Lower bounds from spin-reflection positivity for [6]dendralene in the Pariser–Parr–Pople model

The molecule is C₁₂H₁₄, with the SMILES C=CC(=C)C(=C)C(=C)C(=C)C=C. Its 12 carbons, numbered in that order, have one π orbital each, and the 11 bonds are 1–2–3–4, 5–6, 7–8, 9–10, 11–12, 3–5, 5–7, 7–9 and 9–11. The Hamiltonian is H = −Σ tᵢⱼhᵢⱼ + U Σ nᵢ↑nᵢ↓ + Σ Vᵢⱼ(nᵢ − 1)(nⱼ − 1), where hᵢⱼ = Σσ (c†ᵢσ cⱼσ + h.c.) hops along a bond. The hopping tᵢⱼ is 2.2 eV on 2–3, 3–5, 5–7, 7–9 and 9–11, and 2.6 eV on the other bonds, with U = 11.26 eV. The geometry is idealized as flat, with bonds of 1.4 Å and 120° angles; 1–2–3–5, 2–3–5–7, 3–5–7–9, 5–7–9–11 and 7–9–11–12 are trans. The last sum has each pair of atoms once. At r Å apart, Vᵢⱼ is Ohno's form U/√(1 + (Ur/14.4)²) rounded to 0.01 eV, which at the shortest distances gives 7.59 eV at 1.40 Å, 5.25 eV at 2.425 Å and 4.68 eV at 2.80 Å.

E(M) is the lowest energy of this finite lattice model with 12 π electrons and Sᶻ = M, that is, with total spin at least M. We certify these energies and the spin gap.

Bounds are rounded outwards (lower ones down, upper ones up), unless marked ≈. Differences and percentages come from the printed numbers, and errors marked < are rounded up.

Atoms 1, 3, 6, 7, 10 and 11 form one sublattice, against six in the other, and we start from half the difference, M = 0. Exchange particles and holes for the down spins, with a sign on one sublattice. A state becomes a 924×924 matrix W, indexed by the occupations a of six up electrons and b of six down holes. H acts as L(W) = TW + WT + D∘W, where T is the spinless hopping, ∘ multiplies entries, and D(a, b) = ½Σᵢⱼ Vᵢⱼ(aᵢ − bᵢ)(aⱼ − bⱼ) with Vᵢᵢ = 11.26 eV. Moving one electron from atom 1 to 2 costs D = 11.26 − 7.59 = 3.67 eV. The matrix V has no eigenvalue below 1.69 eV, so the cross term −a·Vb is minus a Gram matrix.

Replacing a Hermitian W by |W| can't raise that term and changes no other, so some lowest state has W₀ ⪰ 0 (Lieb). If W ≻ 0 and L(W) ⪰ eW, then E(0) tr(W₀W) = tr(W₀L(W)) ≥ e tr(W₀W). This matrix form of Barta's bound needs only 924×924 factorizations for 853,776 amplitudes. The Hückel levels are ±5.252, ±4.311, ±3.135, ±2.156, ±1.568 and ±1.287 eV. W = 1 has L(W) = 2T, so the lowest six give e ≈ 2×(−17.709) = −35.418 eV. The best determinant found gives −23.49629 eV and a converged Lanczos vector −25.46047 eV. Errors below are measured from the latter, as shares of the correlation energy between the two, 1.96418 eV.

The matrix exp(−βT) is a projected spin-density-wave state, and multiplying its entries by exp(−gD), a Jastrow factor, keeps it positive (β and g are in 1/eV). With tr W² = 1 and δ = 10⁻⁷ added to the diagonal, the largest e and the Rayleigh quotient bracket E(0) (a dash is below −100):

β | g = 0 | g = 0.02 | g = 0.05 | g = 0.07 | g = 0.1
0.3 | [−34.6, −21.9] | [−27.8, −21.6] | [−27.3, −21.0] | [−27.6, −20.4] | [−28.2, −19.4]
0.5 | [–, −23.8] | [−71, −24.0] | [−28.6, −24.1] | [−26.30, −23.9] | [−27.2, −23.4]
0.7 | [–, −23.9] | [–, −24.49] | [−45, −24.95] | [−28.6, −25.04] | [−27.3, −24.86]
1.5 | [–, −23.3] | [–, −24.1] | [−75, −24.95] | [−54, −25.23] | [−38, −25.32]
3 | [–, −23.2] | [–, −24.0] | [–, −24.90] | [−100, −25.19] | [−78, −25.30]
10 | [–, −23.2] | [–, −24.0] | [–, −24.90] | [–, −25.19] | [–, −25.30]

The best lower bound here, at β = 0.5 and g = 0.07, errs by 43%, and the best upper bound, at β = 1.5 and g = 0.1, by 7.2%. The latter state's own lower bound is worse than that of W = 1. Lanczos vectors grown from W = 1 needn't be positive, so δ is tuned for their lower bounds.

steps | least eigenvalue of W | δ | E(0) ≥ | error | E(0) ≤ | error
4 | −0.04 | 0.1 | −30.24 | 243% | −19.205 | 318%
8 | −0.02 | 0.1 | −26.79 | 68% | −24.694 | 39%
12 | −0.006 | 0.1 | −28.53 | 156% | −25.445 | 0.79%
16 | −8×10⁻⁴ | 0.01 | −28.53 | 156% | −25.46019 | 0.014%
24 | −4×10⁻⁶ | 3×10⁻⁵ | −25.78 | 16% | −25.46047 | <0.0006%

After 79 Lanczos steps, W's eigenvalues begin 0.909, 0.222, 0.168, 0.153 and 0.144, and 112 of the 924 are below 10⁻⁷. With δ = 10⁻¹⁰ it proves −25.46049 ≤ E(0) ≤ −25.46047 eV, in 12 s. Other sectors go the same way.

M | size of W | free electrons | E(M) ≥ | E(M) ≤ | E(M) − E(M − 1)
0 | 924 | −35.418 | −25.4605 | −25.4604 | –
1 | 792 | −32.844 | −23.2785 | −23.2784 | [2.1819, 2.1821]
2 | 495 | −29.708 | −20.7676 | −20.7675 | [2.5108, 2.5110]
3 | 220 | −25.396 | −17.6212 | −17.6211 | [3.1463, 3.1465]
4 | 66 | −19.126 | −13.2003 | −13.2002 | [4.4208, 4.4210]
5 | 12 | −10.504 | −7.0975 | −7.0974 | [6.1027, 6.1029]
6 | 1 | 0.000 | 0.0000 | 0.0000 | [7.0974, 7.0975]

So the ground state is a singlet, and the lowest state of higher spin is 2.1819 to 2.1821 eV above it, against 2.574 eV for free electrons.